Certified correlations of the spin-(½, 1, 1) Heisenberg diamond chain with bonds between its nodes

Each cell n ∈ ℤ has spins aₙ, bₙ and cₙ of lengths ½, 1 and 1 (ħ = 1), and

H = Σₙ [aₙ·bₙ + aₙ·cₙ + bₙ·aₙ₊₁ + cₙ·aₙ₊₁ + 0.5 (bₙ·cₙ + aₙ·aₙ₊₁)].

Bound the mean of O = aₙ·bₙ₊₁, averaged over n, in every ground state, and then other correlations.

Bounds, including those on probabilities, are rounded outwards (lower ones down, upper ones up). Widths and probabilities come from the printed bounds.

The spectrum of O runs from −1 to 0.5. A matrix-product state of bond dimension χ = 48 has energy at most U = −1.8766 per cell. A ground state of H is a trial state for H + tΣₙO, so if that operator's energy is at least L(t), then t⟨O⟩ ≥ L(t) − U.

For t = 2, that operator is the sum of the translates of

K = a₁·b₁ + a₁·c₁ + b₁·a₂ + c₁·a₂ + 0.5 b₁·c₁ + 0.5 a₁·a₂ + 2 a₁·b₂.

The lowest sectors of K begin at −3.226 for total spin 0, −3.718 for 1 and −3.639 for 2. The lowest is a root of 512λ³ + 2624λ² + 2264λ − 1541. So ⟨O⟩ ≥ (−3.718 + 1.8766)/2 ≥ −0.921.

For t = −0.25, take

K = 0.16 a₁·b₁ + 0.84 a₂·b₂ + 0.16 a₁·c₁ + 0.84 a₂·c₂ + 0.86 b₁·a₂ + 0.14 b₂·a₃ + 0.84 c₁·a₂ + 0.16 c₂·a₃ + 0.26 b₁·c₁ + 0.24 b₂·c₂ + 0.06 a₁·a₂ + 0.44 a₂·a₃ − 0.25 a₁·b₂.

The lowest sectors of K begin at −1.915 for total spin ½, −1.9201 for 3/2 and −1.900 for 5/2. So ⟨O⟩ ≤ (−1.921 + 1.8766)/(−0.25) ≤ 0.178.

Averaged over translations, any state's density matrix on the consecutive sites a₁, b₁, c₁, a₂, b₂, c₂, a₃, b₃ (written a₁…b₃) has equal marginals on its first and last five spins. Minimizing the energy over all such matrices, at round values of t picked with hindsight from the optimization below, gives:

t | L(t) | ⟨O⟩
−0.2 | −1.8723 | ≤ −0.021
−0.1 | −1.8722 | ≤ −0.044
−0.05 | −1.8761 | ≤ −0.010
0.1 | −1.9202 | ≥ −0.436
0.2 | −1.9616 | ≥ −0.425
0.5 | −2.101 | ≥ −0.449

With t optimized for each side, and shown rounded, the interval closes as follows. Each row rests on separate certificates, which are not printed. At infinite t, H drops out, which leaves a bound on O alone, such as an end of its spectrum. Widths are fractions of the operator's spectral range.

best cluster tried of each length, by L(0) | L(0) | best t (lower, upper) | ⟨O⟩ | width | time
a₁…b₂ | −2.316 | 1.73, −∞ | −0.919 to 0.5 | 95% | 0.1 s
a₁…c₂ | −1.895 | 0.328, −0.147 | −0.797 to 0.207 | 67% | 0.2 s
a₁…a₃ | −1.889 | 0.25, −0.1017 | −0.777 to 0.045 | 55% | 0.2 s
a₁…b₃ | −1.8834 | 0.19, −0.106 | −0.425 to −0.044 | 25% | 1 s

Without any U, a₁…b₃ allows −1 to 0.5; with U = −1.37499 (χ = 1), −0.850 to 0.5; with U = −1.783 (χ = 2), −0.596 to 0.298; with U = −1.873 (χ = 4), −0.441 to −0.014.

The same method bounds other means. The last two columns, from the density matrix that gives L(0) and from the trial state, are uncertified.

operator | spectral range | proved on a₁…b₃ | width | at L(0) | trial state
aₙ·bₙ | 1.5 | −0.669 to −0.280 | 26% | −0.476 | −0.492
bₙ·cₙ | 3 | −1.018 to 1 | 67% | −0.146 | 0.000
aₙ·aₙ₊₁ | 1 | 0.157 to 0.240 | 8.3% | 0.199 | 0.182
(bₙ·cₙ)² | 3 | 1 to 1.075 | 2.5% | 1.003 | 1.000
cₙ·bₙ₊₁ | 3 | −0.167 to 0.984 | 38% | 0.422 | 0.454
aₙ·bₙ₊₁ | 1.5 | −0.425 to −0.044 | 25% | −0.227 | −0.242
cₙ·bₙ₊₂ | 3 | −0.700 to 0.985 | 56% | 0.371 | 0.499
aₙ·aₙ₊₂ | 1 | −0.050 to 0.240 | 29% | 0.135 | 0.120

These averages over n have consequences. The spins aₙ and bₙ add up to ½ with mean probability 52.0 to 78.0%. The term 0.5 aₙ·aₙ₊₁ has a positive mean energy, at least 0.078. The signs of ⟨bₙ·cₙ⟩, ⟨cₙ·bₙ₊₁⟩, ⟨cₙ·bₙ₊₂⟩ and ⟨aₙ·aₙ₊₂⟩ stay open.